A particle in a wavy disc with the harmonics 1, 3 and 6

A hard wall follows (ρ cos t, ρ sin t), with ρ = 1 + 0.15 cos t − 0.05 cos 3t + 0.05 cos 6t. Bound the lowest eigenvalue λ of the continuum −∇² inside.

Bounds, including those on the sums u and v, are rounded outwards (lower ones down, upper ones up). Percentages come from the printed bounds.

The area is 1.01375π, so Faber–Krahn gives λ ≥ 5.704. In polar coordinates, these two sums solve −∇²ψ = k²ψ exactly, for k = 2.36 and 2.47:

u = J₀(2.36r) + 0.34 J₁(2.36r) cos θ + 0.01 J₂(2.36r) cos 2θ − 0.28 J₃(2.36r) cos 3θ + 0.19 J₄(2.36r) cos 4θ − 0.94 J₅(2.36r) cos 5θ + 15 J₆(2.36r) cos 6θ
v = J₀(2.47r) + 0.4 J₁(2.47r) cos θ + 0.07 J₂(2.47r) cos 2θ − 0.3 J₃(2.47r) cos 3θ + 0.35 J₄(2.47r) cos 4θ − 1.6 J₅(2.47r) cos 5θ + 12 J₆(2.47r) cos 6θ

Along the part of the wall that symmetry doesn't repeat, with each term rounded to four decimals and left out if that gives zero:

t | r | u on the wall | v on the wall
0° | 1.150 | −0.1486 + 0.1487 + 0.0047 − 0.0719 + 0.0183 − 0.0263 + 0.0995 = 0.0244 | −0.2014 + 0.1584 + 0.0336 − 0.0841 + 0.0391 − 0.0546 + 0.1020 = −0.0070
15° | 1.110 | −0.1055 + 0.1529 + 0.0040 − 0.0473 + 0.0082 − 0.0058 = 0.0065 | −0.1601 + 0.1657 + 0.0287 − 0.0555 + 0.0174 − 0.0121 = −0.0159
30° | 1.080 | −0.0722 + 0.1427 + 0.0023 − 0.0075 + 0.0173 − 0.0705 = 0.0121 | −0.1279 + 0.1564 + 0.0163 − 0.0160 + 0.0360 − 0.0724 = −0.0076
45° | 1.141 | −0.1397 + 0.1066 + 0.0501 − 0.0179 + 0.0180 = 0.0171 | −0.1929 + 0.1141 + 0.0586 − 0.0382 + 0.0374 = −0.0210
60° | 1.175 | −0.1739 + 0.0712 − 0.0024 + 0.0750 − 0.0098 − 0.0145 + 0.1119 = 0.0575 | −0.2252 + 0.0749 − 0.0169 + 0.0875 − 0.0209 − 0.0299 + 0.1145 = −0.0160
75° | 1.074 | −0.0657 + 0.0430 − 0.0039 + 0.0442 + 0.0073 − 0.0188 = 0.0061 | −0.1215 + 0.0472 − 0.0282 + 0.0520 + 0.0157 − 0.0392 = −0.0740
90° | 0.950 | 0.0871 − 0.0040 + 0.0097 − 0.0345 = 0.0583 | 0.0306 − 0.0295 + 0.0208 − 0.0356 = −0.0137
105° | 0.926 | 0.1188 − 0.0491 − 0.0034 − 0.0316 + 0.0044 + 0.0096 = 0.0487 | 0.0627 − 0.0561 − 0.0249 − 0.0377 + 0.0095 + 0.0202 = −0.0263
120° | 0.925 | 0.1198 − 0.0949 − 0.0020 − 0.0446 − 0.0044 + 0.0050 + 0.0297 = 0.0086 | 0.0638 − 0.1085 − 0.0144 − 0.0532 − 0.0095 + 0.0104 + 0.0307 = −0.0807
135° | 0.859 | 0.2088 − 0.1382 − 0.0264 − 0.0068 − 0.0050 = 0.0324 | 0.1549 − 0.1601 − 0.0316 − 0.0147 − 0.0105 = −0.0620
150° | 0.820 | 0.2612 − 0.1708 + 0.0017 − 0.0029 − 0.0049 − 0.0150 = 0.0693 | 0.2091 − 0.1992 + 0.0125 − 0.0062 − 0.0104 − 0.0155 = −0.0097
165° | 0.890 | 0.1658 − 0.1866 + 0.0032 + 0.0288 + 0.0039 + 0.0022 = 0.0173 | 0.1107 − 0.2148 + 0.0239 + 0.0344 + 0.0083 + 0.0045 = −0.0330
180° | 0.950 | 0.0871 − 0.1869 + 0.0040 + 0.0475 + 0.0097 + 0.0112 + 0.0345 = 0.0071 | 0.0306 − 0.2125 + 0.0295 + 0.0565 + 0.0208 + 0.0235 + 0.0356 = −0.0160

A fine grid with a bound on the second derivative proves u ≥ 0.0058 and v ≤ −0.0052 on the whole wall. As v(0) = 1, a nodal domain of v lies inside, so λ ≤ 2.47² = 6.1009. If u were negative somewhere inside, that nodal domain would have the level 2.36², and so by Faber–Krahn an area of at least 1.038π. The area 1.01375π is too small. So u is positive, and by Barta λ ≥ 2.36² = 5.5696, which falls short of the first bound. Linear programs for the coefficients, which must leave a margin for the gaps in the grid, give:

highest order | lower | upper | gap/upper | time
0 | 4.16 | 8.63 | 52% | 0.2 s
1 | 4.74 | 6.48 | 27% | 0.4 s
2 | 4.77 | 6.42 | 26% | 0.4 s
4 | 5.25 | 6.33 | 17% | 0.5 s
7 | 5.68 | 6.00 | 5.3% | 0.7 s
11 | 5.77 | 5.90 | 2.2% | 1.0 s
17 | 5.815 | 5.854 | 0.67% | 1.6 s

The best lower bound, 5.815, beats Faber–Krahn by 1.9%.